He⁺ beside a point charge of −1 at a separation of 0.8: a lower bound from the local energy, built term by term

An electron moves around two fixed point charges on the z axis: A, of charge 2, at z = −0.4, and B, of charge −1, at z = 0.4. Its distances are a from A and b from B. E is the ground-state energy. In atomic units, without the constant Coulomb energy between A and B,
  H = −∇²/2 + V, with V = 1/b − 2/a.
A large variational calculation gives E ≈ −0.98064 (computed), and the continuum starts at 0. The task is to prove a lower bound without a basis set.

Use the prolate spheroidal coordinates λ = 5(a + b)/4 and μ = 5(a − b)/4, and let p = λ² − μ², so that λ ≥ 1, −1 ≤ μ ≤ 1 and V = 15μ/(2p) − 5λ/(2p). The lowest state is unique and has no nodes, so it is a function of λ and μ. With Δ = ∇²,
  |∇λ|² = 25(λ² − 1)/(4p), |∇μ|² = 25(1 − μ²)/(4p), ∇λ·∇μ = 0, Δλ = 25λ/(2p), Δμ = −25μ/(2p).

The local energy of φ = exp(−S) is
  W = Hφ/φ = V + ΔS/2 − |∇S|²/2.
For any state ψ of this form, integration by parts gives ⟨ψ|H − W|ψ⟩ = ∫|∇ψ − ψ∇φ/φ|²/2 ≥ 0, so E ≥ inf W (Barta's inequality). Here S must be finite inside the region. It may have cusps, but no kink across a surface, which would add a delta function to W. W is concave in the coefficients of S, so optimizing them is a convex problem with one constraint for each configuration, and only a few constraints are active. Adding a multiple of f to S changes W at the rate Δf/2 − ∇S·∇f. It can raise the best bound by at most its coefficient times the sum of these rates, weighted by the active constraints' Lagrange multipliers. Limits are for ε → 0⁺. Where W diverges, the constraint is that its leading coefficient is not negative, and the rates are those of that coefficient. The rates use the printed coefficients. Multipliers and optimized values are only computed. The multipliers add up to 1, apart from those where W diverges, and negligible ones are left out. “Proved” means that W ≥ the bound, with its denominators cleared, was verified rigorously for all configurations by Bernstein subdivision. Proved bounds are rounded down, and the gaps and their percentages come from the bounds and E as printed.

Start with S = αλ + βμ, for which
  W = −25α²(λ² − 1)/(8p) − 25β²(1 − μ²)/(8p) + 5(5α − 2)λ/(4p) + 5(6 − 5β)μ/(4p).
With β = 0.95 and α = 0.69, E ≥ −1.49 is proved, which leaves a gap of 0.51 to the computed E.
At the optimum, the active constraints are:
  (1) λ = 1/ε + 1, μ = 0 (far away, in the midplane): W → −25α²/8, multiplier 0.69
  (2) λ = 1, μ = −0.6 (between A and B, 0.16 from A): W = −25β²/8 + 625α/64 + 375β/64 − 175/16, multiplier 0.31
Constraint (1) lies on λ = 1/ε + 1, where
  W → −25α²/8.

Each new term comes from a scan of simple ones, with constants sized from the variational wave function. Every candidate in turn is added, with all the coefficients roughly optimized, and one is picked by how much of the gap it closes, with a penalty for a long Δf. The other candidates shown are sampled afterwards, favouring those that gain, but leaving out any that beat it or nearly tie. Pairs of the candidates shown are tried too, though some may be skipped. A pair is kept only if it looks clearly better than those tried that include the term picked and have no tiny coefficient. The search also tries dropping a term that it added earlier, or changing any constant in it. These tries are reported only when they are adopted.

Round 1. About 45 candidates are tried for a term γf, including these:
  f = μ⁵, Δf = 125(2μ³ − 3μ⁵)/(2p).
  f = μ/(1 + λ), Δf = (−50μ/(1 + λ) − 50λμ/(1 + λ)² + 50μ(λ² − 1)/(1 + λ)³)/(4p).
  f = ln(1 + λ), Δf = 25/(4(λ² − μ²)).
  f = λμ², Δf = 25(λ − 2λμ²)/(2p).
  f = ln(λ² + μ²), Δf = 25(2 + λ² + μ²)/(2(λ² + μ²)²).
  f = λ/(3 + λ), Δf = 75(1 + 3λ)/(2(3 + λ)³(λ² − μ²)).
With all the coefficients optimized again:
  f | rates at (1), (2) | weighted sum | best γ | bound
  μ⁵ | 0, −14 | −4.3 | −0.0066 | −1.46
  μ/(1 + λ) | 0, 1.4 | 0.43 | 0.59 | −1.25
  ln(1 + λ) | 0, 4.9 | 1.5 | 0.30 | −1.07
  λμ² | 0, 9.9 | 3.1 | no gain (meaning under about 1% of what is left to gain)
  ln(λ² + μ²) | 0, 17 | 5.3 | 0.094 | −1.11
  λ/(3 + λ) | 0, 1.8 | 0.56 | 0.76 | −1.08
Keep ln(1 + λ), so that S = αλ + βμ + γ ln(1 + λ).
With γ = 0.3, β = 0.9 and α = 0.585, E ≥ −1.071 is proved, which leaves a gap of 0.090.
At the optimum, the active constraints are:
  (1) λ = 1.72, μ = −0.59 (0.45 from A): multiplier 0.81
  (2) λ = 1/ε + 1, μ = 0 (far away, in the midplane): W → −25α²/8, multiplier 0.19

Round 2. About 40 candidates are tried for a term δf, including these:
  f = ln(λ² + μ²).
  f = 1/(3 − μ), Δf = (50(1 − μ²)/(3 − μ)³ − 50μ/(3 − μ)²)/(4p).
  f = λ/(1 + λ), Δf = 25/(2(1 + λ)²(λ² − μ²)).
  f = ln(1 + μ²), Δf = (50(1 − 3μ²)/(1 + μ²) + 100(μ⁴ − μ²)/(1 + μ²)²)/(4p).
  f = ln(3 − μ²), Δf = (50(3μ² − 1)/(3 − μ²) + 100(μ⁴ − μ²)/(3 − μ²)²)/(4p).
  f = μ²/λ, Δf = 25(1/λ − μ²/λ³ − 3μ²/λ)/(2p).
With all the coefficients optimized again:
  f | rates at (1), (2) | weighted sum | best δ | bound
  ln(λ² + μ²) | 0.14, 0 | 0.11 | 0.024 | −1.066
  1/(3 − μ) | 0.034, 0 | 0.028 | 3.1 | −0.988
  λ/(1 + λ) | −0.12, 0 | −0.097 | −0.036 | −1.065
  ln(1 + μ²) | 0.55, 0 | 0.45 | 0.11 | −1.023
  ln(3 − μ²) | −0.74, 0 | −0.60 | −0.092 | −1.028
  μ²/λ | 1.1, 0 | 0.89 | 0.024 | −1.054
Keep 1/(3 − μ), so that S = αλ + βμ + γ ln(1 + λ) + δ/(3 − μ).
With δ = 3.11, γ = 0.27, β = 0.714 and α = 0.5623, E ≥ −0.9881 is proved, which leaves a gap of 0.0075.
At the optimum, the active constraints are:
  (1) λ = 1.76, μ = −0.65 (0.44 from A): multiplier 0.75
  (2) λ = 1/ε + 1, μ = 1 (far away, on the axis, on the side of B): W → −25α²/8, multiplier 0.2
  (3) λ = 1.77, μ = 0.86 (0.36 from B): multiplier 0.05

Round 3. About 40 candidates are tried for a term ηf, including these:
  f = μ/(1 + λ).
  f = λμ².
  f = ln(10 + λ² − μ²), Δf = (100(λ² − μ² − λ⁴ + μ⁴)/(10 + λ² − μ²)² − 50(2 − 3λ² − 3μ²)/(10 + λ² − μ²))/(4p).
  f = 1/(1.5 − μ), Δf = (50(1 − μ²)/(1.5 − μ)³ − 50μ/(1.5 − μ)²)/(4p).
  f = ln(5 + λ + μ), Δf = (50(λ − μ)/(5 + λ + μ) + 25(μ² − λ²)/(5 + λ + μ)²)/(4p).
  f = μ³, Δf = 75(μ − 2μ³)/(2p).
With all the coefficients optimized again:
  f | rates at (1), (2), (3) | weighted sum | best η | bound
  μ/(1 + λ) | 0.010, 0, −1.0 | −0.043 | −0.010 | −0.9876
  λμ² | 2.2, −3.5, −7.8 | 0.56 | 0.0018 | −0.9872
  ln(10 + λ² − μ²) | 0.35, 0, 0.87 | 0.31 | 0.0070 | −0.9858
  1/(1.5 − μ) | 0.19, 0, −5.2 | −0.12 | −0.048 | −0.9862
  ln(5 + λ + μ) | 0.099, 0, −0.35 | 0.057 | 0.044 | −0.9860
  μ³ | −2.3, 0, −5.3 | −2.0 | −0.0020 | −0.9842
Keep μ³, so that S = αλ + βμ + γ ln(1 + λ) + δ/(3 − μ) + ημ³.
With η = −0.002, δ = 3.086, γ = 0.27, β = 0.7196 and α = 0.5612, E ≥ −0.9843 is proved, which leaves a gap of 0.0037.
At the optimum, the active constraints are:
  (1) λ = 1.76, μ = −0.45 (0.52 from A): multiplier 0.56
  (2) λ = 1/ε + 1, μ = 1 (far away, on the axis, on the side of B): W → −25α²/8, multiplier 0.2
  (3) λ = 1.76, μ = −1 (on the axis, 0.30 from A): multiplier 0.19
  (4) λ = 1.76, μ = 0.71 (0.42 from B): multiplier 0.05
Constraint (3) lies on μ = −1, where
  W = 25γλ/(4(1 + λ)(λ² − 1)) − 25γ/(8(1 + λ)²) + 5(80β + 5δ + 240η − 96)/(64(λ² − 1)) + 5(5α − 2)λ/(4(λ² − 1)) − 25(α + γ/(1 + λ))²/8.

Round 4. About 35 candidates are tried for a term ζf, including these:
  f = ln(10 + λ − μ), Δf = (50(λ + μ)/(10 + λ − μ) + 25(μ² − λ²)/(10 + λ − μ)²)/(4p).
  f = λ², Δf = 25(3λ² − 1)/(2p). It makes ε²W → −25ζ²/2 at λ = 1/ε + 1, μ = 0, so ζ = 0.
  f = ln(1 + μ²).
  f = λ/(1 + λ).
With all the coefficients optimized again:
  f | rates at (1), (2), (3), (4) | weighted sum | best ζ | bound
  ln(10 + λ − μ) | 0.10, 0, −0.16, 0.35 | 0.043 | 0.060 | −0.9825
  ln(1 + μ²) | 1.5, 0, −3.0, −2.8 | 0.13 | 0.0016 | −0.9841
  λ/(1 + λ) | −0.11, 0, −0.15, −0.12 | −0.096 | −0.031 | −0.9814
Keep λ/(1 + λ), so that S = αλ + βμ + γ ln(1 + λ) + δ/(3 − μ) + ημ³ + ζλ/(1 + λ).
With ζ = −0.031, η = −0.002, δ = 3.089, γ = 0.28222, β = 0.719174 and α = 0.560404, E ≥ −0.98142 is proved, which leaves a gap of 0.00078.
At the optimum, the active constraints are:
  (1) λ = 2.25, μ = −0.45 (0.72 from A): multiplier 0.3897
  (2) λ = 2.25, μ = −1 (on the axis, 0.50 from A): multiplier 0.36
  (3) λ = 1, μ = −0.45 (between A and B, 0.22 from A): multiplier 0.09
  (4) λ = 1/ε + 1, μ = 0 (far away, in the midplane): W → −25α²/8, multiplier 0.08
  (5) λ = 2.26, μ = 0.72 (0.62 from B): multiplier 0.08
  (6) λ = 1, μ = 0.7 (between A and B, 0.12 from B): multiplier 0.0003
Constraint (3) lies on λ = 1, where
  W = 75ημ/4 + 5(20α + 10γ + 5ζ − 8)/(16(1 − μ²)) + 5(6 − 5β)μ/(4(1 − μ²)) − 75ημ³/(4(1 − μ²)) − 25δμ/(4(1 − μ²)(3 − μ)²) + 25δ/(4(3 − μ)³) − 25(β + 3ημ² + δ/(3 − μ)²)²/8.

Round 5. About 30 candidates are tried for a term κf, including these:
  f = μ⁵.
  f = λμ².
  f = ln(1.2 + μ), Δf = (25(μ² − 1)/(1.2 + μ)² − 50μ/(1.2 + μ))/(4p).
  f = ln(1 + μ²).
  f = ln(1.5 + μ), Δf = (25(μ² − 1)/(1.5 + μ)² − 50μ/(1.5 + μ))/(4p).
  f = ln(30 + λ² − μ²), Δf = (100(λ² − μ² − λ⁴ + μ⁴)/(30 + λ² − μ²)² − 50(2 − 3λ² − 3μ²)/(30 + λ² − μ²))/(4p).
With all the coefficients optimized again:
  f | rates at (1), (2), (3), (4), (5), (6) | weighted sum | best κ | bound
  μ⁵ | −1.0, 7.7, −6.2, 0, −0.024, 1.4 | 1.8 | 0.00026 | −0.98102
  λμ² | 3.1, −7.5, 10, 0, −4.8, −11 | −0.98 | no gain
  ln(1.2 + μ) | −1.5, 7.7, −9.0, 0, −1.0, −9.7 | 1.3 | 0.00038 | −0.98115
  ln(1 + μ²) | 0.883, −1.54, 5.38, 0, −1.61, −14.3 | 0.14 | 0.0016 | −0.98126
  ln(1.5 + μ) | −0.87, 3.1, −5.3, 0, −0.90, −8.2 | 0.23 | 0.0023 | −0.98109
  ln(30 + λ² − μ²) | 0.0046, 0.14, 0.23, 0, 0.10, 1.4 | 0.081 | 0.0028 | −0.98123
Keep μ⁵, so that S = αλ + βμ + γ ln(1 + λ) + δ/(3 − μ) + ημ³ + ζλ/(1 + λ) + κμ⁵.
With κ = 0.00026, ζ = −0.031, η = −0.0025, δ = 3.086, γ = 0.2821, β = 0.71983 and α = 0.560295, E ≥ −0.98104 is proved, which leaves a gap of 0.00040.

In all, S = 0.560295λ + 0.71983μ + 0.2821 ln(1 + λ) + 3.086/(3 − μ) − 0.0025μ³ − 0.031λ/(1 + λ) + 0.00026μ⁵
gives E ≥ −0.98104. The gap is 0.079% of the first one, and 0.041% of the binding energy. Optimized, all the terms give −0.98102, and leaving out one that was added earlier would give:
  without ln(1 + λ): −1.046
  without 1/(3 − μ): −1.018
  without μ³: −0.9831
  without λ/(1 + λ): −0.9838